Jaynes–Cummings–Hubbard model on the diamond lattice at filling 1

Each site of the infinite diamond lattice holds any number of photons a, and one two-level atom with lowering operator σ, so that n = a†a + σ†σ counts excitations. A site has 4 neighbours.
H = −Σ_⟨ij⟩ K_ij + Σ u_i, with K_ij = a_i†a_j + h.c. and u = −60(a†σ + σ†a).
Bound e, the lowest energy per site at mean density ⟨n⟩ = 1.

Bounds and percentage ranges are rounded outwards (lower ends down, upper ends up). Gaps and other percentages come from the printed numbers.

Anderson's bound writes H as a sum of overlapping cluster Hamiltonians h, each at least its lowest level. A chemical potential handles the density: replacing u by v = u + 31n shifts e by 31. Each h conserves N = Σ n, so small N can be diagonalized (levels at or near the minimum are rounded down, to certified floors). For the tail of large N, h is bounded by a sum of one-site floors, since ±K_ij ≤ n_i + n_j, and a tangent to the lower polariton, −60√n, gives u ≥ −45 − 20n.
A bond has h = −K₁₂ + ¼(v₁ + v₂). On |σ, σ⟩, |a, σ⟩, |a, a⟩, |aσ, 0⟩, |a², 0⟩ (symmetrized) it is [31/2, −15√2, 0, 0, 0; −15√2, 31/2, −15√2, −1, 0; 0, −15√2, 31/2, 0, −2; 0, −1, 0, 31/2, −15√2; 0, 0, −2, −15√2, 31/2]. For N = 0…4 the lowest levels are 0, −7.758, −14.6643, −14.531, −13.539. For whole n the floor is 1.75n − 11.25 ≥ 1.7n − 11.25 on each end, so h ≥ 1.7N − 22.5, which is at least −14 from N = 5 on. So e ≥ −31 + 2 × (−14.6643) ≥ −60.329.

For the star of bonds around a site, let h be 0.83u + 36.2n at the centre, plus the mean of 0.17u + 10n − 2K over its 4 neighbours. For N = 0…8 the lowest levels are 0, −13.632, −13.747, −13.832, −13.885, −13.9024, −12.641, −11.327, −9.959, and none is below −8.533 from there to N = 28. For whole n the floor is 17.6n − 37.35 ≥ 1.1n − 37.35 on the centre and 1.15n − 1.9125 ≥ 1.1n − 1.9125 on each of 4 tips, so h ≥ 1.1N − 45, which is at least −13.1 from N = 29 on. The stars add up to H with u replaced by u + 46.2n, so e ≥ −46.2 − 13.9024 ≥ −60.103.

Trial states bound e from above. The best Gutzwiller product of one-site states that was found has n = 1. On-site energy −60 and hopping 0 give e ≤ −60.000. Products of clusters of 2 sites, holding 1/4 of the bonds, give −60.020. Those of 4 sites, holding 3/8 of the bonds, give −60.031. A pair gas starts from n = 1 everywhere, each site in its lowest state, with energy −60. Exciting a bond to the normalized first-order correction to its two sites costs Δ = 600/17, with matrix element τ = 1.213. Let ψ be the square root of a distribution that excites disjoint bonds with weight y² each, y = 0.034. As ψ ≥ 0 and no off-diagonal element of H is positive, other hops can be dropped, and a bond that is excited with probability w adds at most w(Δ − 2τ/y). The monomer–dimer recursion gives w ≥ 0.001146. With 2 bonds per site that adds at most −0.082, so e ≤ −60.082.

In the table, a cluster's bonds first have equal weights within a class, each with its share of its ends. Then each u, n and bond gets its own weight. The chemical potential is optimized for every entry. Sectors up to the listed N are certified one by one, on symmetric states, which hold the lowest level by Perron–Frobenius. An asterisk means that the tail's floor is reached, so a higher N could do better. Gaps from the reweighted bounds to −60.082 are relative to T = 0.164, the size of the retained hopping energy in the pair gas.
clusters | sites | N ≤ | states in the largest sector | e ≥ (equal) | e ≥ (reweighted) | gap | seconds
bonds | 2 | 18 | 37 | −60.329 | −60.329 | 151% | 0.04
pairs of adjacent bonds | 3 | 16 | 529 | −60.224 | −60.188* | 65% | 0.9
stars | 5 | 26 | 31857 | −60.137 | −60.103* | 13% | 18
hexagons | 6 | 15 | 35836 | −60.168 | −60.168 | 52% | 4

For the stars, leaving the weights of n or of u unoptimized gives −60.127 or −60.137. With all weights free, also making equivalent sites agree on every P(n) up to n = 4 gives −60.101. Thus −60.101 ≤ e ≤ −60.082, and the Gutzwiller bound is too high by 50% to 62% of T.

With the hopping scaled by s, using reweighted pairs of adjacent bonds (the Gutzwiller bound stays at −60):
s | e ≥
1/4 | −60.012
1/2 | −60.046
3/4 | −60.104
5/4 | −60.301
3/2 | −60.443
2 | −60.821
As e is concave in s, the true hopping energy at s = 1 is at least (−60.443 + 60.082)/0.5 = −0.722 and at most (−60.082 + 60.012)/0.75 < −0.093.